Testing second-order perturbation theory for a quadratic-plus-quartic potential in three dimensions

(a) A particle in three dimensions has H = −∇² + V with V = r⁴/3 + 9r²/10 (ħ²/2m = 1). E₀ is its lowest energy with angular momentum ℓ = 2. Let C be the energy through second order in P = r⁴/3 − r²/10. First order is too high and the second-order term is negative, which suggests E₀ ≥ C. Prove or refute this.
(b) As in (a), with V = r⁴/3 + 39r²/10.

Bounds are rounded outwards (lower ones down, upper ones up), and in the proof C is rounded towards E₀. Gaps and percentages come from the rounded numbers as printed.

(a) Writing ψ = r²Yf(r), with Y a spherical harmonic, makes f a radial function in 7 dimensions, with ∇²f = f″ + 6f′/r and weight r⁶.

Without P the state is φ = e^(−r²/2), at energy 7. Averaging over the normalized φ², ⟨rⁿ⁺²⟩/⟨rⁿ⟩ = (n + 7)/2, so ⟨r²⟩ = 7/2, ⟨r⁴⟩ = 63/4, ⟨r⁶⟩ = 693/8 and ⟨r⁸⟩ = 9009/16. Then the first order is ⟨r⁴/3 − r²/10⟩ = 21/4 − 7/20 = 49/10. The correction gφ solves −∇²g + 2rg′ = −r⁴/3 + r²/10 + 49/10, and matching powers gives g = −r⁴/24 − 7r²/20. The second order is
  ⟨g(P − 49/10)⟩ = ⟨−r⁸/72 − 9r⁶/80 + 287r⁴/1200 + 343r²/200⟩ = −1001/128 − 6237/640 + 6027/1600 + 2401/400 = −6237/800
so C = 7 + 49/10 − 6237/800 = 3283/800 < 4.104.

For real W(r), integrating ‖f′ + Wf‖² by parts gives H = A†A + U, with A = d/dr + W and U = V + div W − W², where div W = W′ + 6W/r (it is enough to treat f that vanish near r = 0). As A†A ≥ 0, E₀ ≥ inf U, and a number lies under U if the difference can be written with no negative term. With W = ar, U = r⁴/3 + (9/10 − a²)r² + 7a, and inf U is largest near a = 1.55. For W = 3r/2,
  div W = 21/2 and W² = 9r²/4
  U = r⁴/3 − 27r²/20 + 21/2
  U − 73/8 = r⁴/3 − 27r²/20 + 11/8 = (1/3)(r² − 81/40)² + 13/1600 ≥ 0
so E₀ ≥ 73/8 = 9.125. That exceeds C, so the claim is true here.

Upper bound. The mean energy of any trial state is at least E₀. The state f = e^(−ar²/2) has ⟨rⁿ⁺²⟩/⟨rⁿ⟩ = (n + 7)/(2a), and kinetic energy 7a/2. So ⟨H⟩ = 7a/2 + 21/(4a²) + 63/(20a), which has a minimum near a = 1.65, and a = 5/3 gives E₀ ≤ 35/6 + 189/100 + 189/100 = 721/75 < 9.614.

A more flexible state does better. Take f = (1 + r²/3)φ with φ = e^(−r²), so that f′/φ = −2r³/3 − 4r/3. Averaging over the normalized φ², ⟨rⁿ⁺²⟩/⟨rⁿ⟩ = (n + 7)/4, so ⟨r²⟩ = 7/4, ⟨r⁴⟩ = 63/16, ⟨r⁶⟩ = 693/64 and ⟨r⁸⟩ = 9009/256. Then
  norm = ⟨r⁴/9 + 2r²/3 + 1⟩ = 7/16 + 7/6 + 1 = 125/48
  kinetic = ⟨4r⁶/9 + 16r⁴/9 + 16r²/9⟩ = 77/16 + 7 + 28/9 = 2149/144
  potential = ⟨r⁸/27 + 29r⁶/90 + 14r⁴/15 + 9r²/10⟩ = 1001/768 + 2233/640 + 147/40 + 63/40 = 38563/3840
and E₀ ≤ (2149/144 + 38563/3840)/(125/48) < 9.587.

So 9.125 ≤ E₀ ≤ 9.587, a gap of 4.8% of the height above the bottom of the well. Numerically (uncertified) E₀ ≈ 9.5829. On the same scale the lower bound misses it by 4.8%, and the upper bounds 9.614 and 9.587 by 0.32% and 0.043%. C ≈ 4.1038 lies below the numerical E₀ by 57% of that scale.

(b) Without P the state is φ = e^(−r²), at energy 14. Averaging over the normalized φ², ⟨rⁿ⁺²⟩/⟨rⁿ⟩ = (n + 7)/4, so ⟨r²⟩ = 7/4, ⟨r⁴⟩ = 63/16, ⟨r⁶⟩ = 693/64 and ⟨r⁸⟩ = 9009/256. Then the first order is ⟨r⁴/3 − r²/10⟩ = 21/16 − 7/40 = 91/80. The correction gφ solves −∇²g + 4rg′ = −r⁴/3 + r²/10 + 91/80, and matching powers gives g = −r⁴/48 − 13r²/160. The second order is
  ⟨g(P − 91/80)⟩ = ⟨−r⁸/144 − r⁶/40 + 611r⁴/19200 + 1183r²/12800⟩ = −1001/4096 − 693/2560 + 12831/102400 + 8281/51200 = −2919/12800
so C = 14 + 91/80 − 2919/12800 < 14.9095.

With W = kr² + br + a, U = (1/3 − k²)r⁴ − 2bkr³ + (−2ak − b² + 39/10)r² + (8k − 2ab)r + 7b − a² + 6a/r, and inf U is largest near a = 0.115, b = 1.85 and k = 0.247. For W = 5r²/24 + 23r/12 + 1/12,
  div W = 5r/3 + 161/12 + 1/(2r) and W² = 25r⁴/576 + 115r³/144 + 89r²/24 + 23r/72 + 1/144
  U = 167r⁴/576 − 115r³/144 + 23r²/120 + 97r/72 + 1931/144 + 1/(2r)
  r(U − 224/15) = 167r⁵/576 − 115r⁴/144 + 23r³/120 + 97r²/72 − 1097r/720 + 1/2 = (r − 1)²[(167/576)r(r − 1)² + (13/36)(r − 1189/1040)² + 7471/332800] + r/960 + 1/180 ≥ 0
so E₀ ≥ 224/15 > 14.9333. That exceeds C, so the claim is true here.

Upper bound. The state f = e^(−ar²/2) has ⟨rⁿ⁺²⟩/⟨rⁿ⟩ = (n + 7)/(2a), and kinetic energy 7a/2. So ⟨H⟩ = 7a/2 + 21/(4a²) + 273/(20a), which has a minimum near a = 2.28, and a = 9/4 gives E₀ ≤ 63/8 + 28/27 + 91/15 = 16177/1080 < 14.9788.

A more flexible state does better. Take f = (1 + r²/4)φ with φ = e^(−21r²/16), so that f′/φ = −21r³/32 − 17r/8. Averaging over the normalized φ², ⟨rⁿ⁺²⟩/⟨rⁿ⟩ = 4(n + 7)/21, so ⟨r²⟩ = 4/3, ⟨r⁴⟩ = 16/7, ⟨r⁶⟩ = 704/147 and ⟨r⁸⟩ = 36608/3087. Then
  norm = ⟨r⁴/16 + r²/2 + 1⟩ = 1/7 + 2/3 + 1 = 38/21
  kinetic = ⟨441r⁶/1024 + 357r⁴/128 + 289r²/64⟩ = 33/16 + 51/8 + 289/48 = 347/24
  potential = ⟨r⁸/48 + 197r⁶/480 + 137r⁴/60 + 39r²/10⟩ = 2288/9261 + 4334/2205 + 548/105 + 26/5 = 584908/46305
and E₀ ≤ (347/24 + 584908/46305)/(38/21) < 14.9708.

So 14.9333 ≤ E₀ ≤ 14.9708, a gap of 0.25% of the height above the bottom of the well. Numerically (uncertified) E₀ ≈ 14.97030. On the same scale the lower bound misses it by 0.25%, and the upper bounds 14.9788 and 14.9708 by 0.057% and 0.0033%. C ≈ 14.90945 lies below the numerical E₀ by 0.41% of that scale.